Certifying the spin gap of a ring of 9 sites with bonds to first and second neighbours in the Hubbard model

The nine sites have one orbital each, and the 18 bonds are 1–2–…–9, 1–3, 1–8, 1–9, 2–4, 2–9, 3–5, 4–6, 5–7, 6–8 and 7–9. The Hamiltonian is H = −t Σ hᵢⱼ + U Σ nᵢ↑nᵢ↓, where hᵢⱼ = Σσ (c†ᵢσ cⱼσ + h.c.) hops along a bond. Here t = 1 and U = 2, so energies are in units of t.

For five electrons in this finite lattice model, E(S) is the lowest energy with total spin S. Which spin lies lowest, and by how much?

Bounds are rounded outwards (lower ones down, upper ones up). Gaps and percentages come from the rounded numbers.

The one-electron levels are −4, −1.879 (twice), 0.347 (twice), 1.532 (twice) and 2 (twice), so five free electrons leave an open shell, with three in the two orbitals at −1.879.

S | multiplets | free electrons | E(S) ≤ (numerical eigenvector)
1/2 | 1,890 | −13.64 | −12.516
3/2 | 1,008 | −11.41 | −10.658
5/2 | 126 | −7.06 | −7.064

The trial states suggest Δ = E(3/2) − E(1/2) ≈ 1.858, but a positive lower bound on Δ needs a lower bound on E(3/2) above −12.516. We minimize ⟨H⟩ over moments for which ⟨A†B⟩ is a positive semidefinite matrix, and verify the dual solution in interval arithmetic. The sector enters as ⟨A†Z⟩ = 0 for Z = Σnᵢ − 5 and the total Sᶻ − S and S⁺, which annihilate a multiplet's top state. Operators that lead to an impossible sector are set to annihilate the state. Moments are averaged over the 18 permutations of the sites that preserve H. Rung 0 draws A and B from 1, cᵢσ, nᵢ, nᵢ↑nᵢ↓, cᵢ↑cᵢ↓ and the spins Sᵢ, and each later rung adds a family, all together with adjoints, spin-rotated images and i ↔ j.

rung | added | moments | seconds | E(1/2) ≥ | E(3/2) ≥ | Δ ≥ | Δ ≤
0 | – | 43 and 43 | 0.09 | −13.639 | −11.412 | 1.104 | 2.981
1 | nᵢ↓cᵢ↑ on the 9 sites | 59 and 59 | 0.1 | −12.841 | −10.888 | 1.628 | 2.183
2 | Sᶻᵢcⱼ↑ + S⁻ᵢcⱼ↓ on the 18 bonds | 197 and 197 | 0.7 | −12.673 | −10.751 | 1.765 | 2.015
3 | Sᶻᵢcₖ↑ + S⁻ᵢcₖ↓ on the 18 pairs i, k two bonds apart | 443 and 443 | 3.0 | −12.599 | −10.721 | 1.795 | 1.941
4 | c†ⱼ↓cᵢ↑cᵢ↓ on the 18 bonds | 737 and 737 | 7.7 | −12.578 | −10.699 | 1.817 | 1.920
5 | c†ᵢσ cⱼσ′ and cᵢσ cⱼσ′ on the 18 bonds | 884 and 884 | 8.9 | −12.558 | −10.679 | 1.837 | 1.900
6 | nᵢcⱼ↑ on the 18 bonds | 1240 and 1240 | 28 | −12.543 | −10.672 | 1.844 | 1.885

Rung 0 is the first to prove Δ > 0, and the last bracket is 2.2% as wide as the expected gap. For the other spins, a certified diagonalization gives E(5/2) ≥ −7.065. So the ground state is a doublet, and these bounds put every other spin at least 1.844 higher. Here the sectors are small enough for verified Cholesky factorizations of H − E. With the numerical eigenvectors they give −12.5169 ≤ E(1/2) ≤ −12.5168 and −10.6585 ≤ E(3/2) ≤ −10.6584, so 1.8583 ≤ Δ ≤ 1.8585. The differences of each rung's two lower bounds, 1.953, 1.922, 1.878, 1.879, 1.879 and 1.871 from rung 1 on, are only estimates. At rung 6, a rotation-invariant mixture with only ⟨S²⟩ ≥ 15/4 has 566 moments and gives E(3/2) ≥ −11.416, a loss of 0.744. Keeping Sᶻ = 3/2 but dropping the condition on S⁺ gives −10.672, with no loss at these digits.

Some uncertified moments at rung 6, beside the symmetry-averaged trial states', are:

moment | S = 1/2, optimum | S = 1/2, trial | S = 3/2, optimum | S = 3/2, trial
⟨Sᶻ₁⟩ | 0.056 | 0.056 | 0.167 | 0.167
⟨h₁₂⟩ | 0.935 | 0.939 | 0.570 | 0.570
⟨h₁₃⟩ | 0.557 | 0.555 | 0.682 | 0.684
electrons per orbital at −4.000 | 1.985 | 1.983 | 1.965 | 1.974
electrons per orbital at −1.879 | 1.475 | 1.482 | 1.008 | 1.003
electrons per orbital at 0.347 | 0.018 | 0.012 | 0.501 | 0.501
electrons per orbital at 1.532 | 0.007 | 0.006 | 0.005 | 0.005
electrons per orbital at 2.000 | 0.007 | 0.008 | 0.003 | 0.005

For other values of U the first rungs give these lower bounds on Δ.

U | E(1/2) ≤ | E(3/2) ≤ | difference | rung 1 | rung 2 | rung 3 | rung 4 | rung 5 | rung 6
−8 | −22.961 | −17.009 | 5.952 | 4.785 | 5.155 | 5.332 | 5.492 | 5.663 | 5.769
−2 | −15.219 | −12.448 | 2.771 | 2.500 | 2.625 | 2.664 | 2.708 | 2.740 | 2.754
1 | −13.027 | −11.002 | 2.025 | 1.954 | 1.994 | 2.005 | 2.012 | 2.020 | 2.021
4 | −11.736 | −10.131 | 1.605 | 1.054 | 1.388 | 1.446 | 1.490 | 1.527 | 1.552
8 | −10.786 | −9.497 | 1.289 | 0.356 | 0.906 | 0.984 | 1.048 | 1.101 | 1.155
16 | −9.929 | −8.940 | 0.989 | −0.210 | 0.457 | 0.551 | 0.630 | 0.697 | 0.775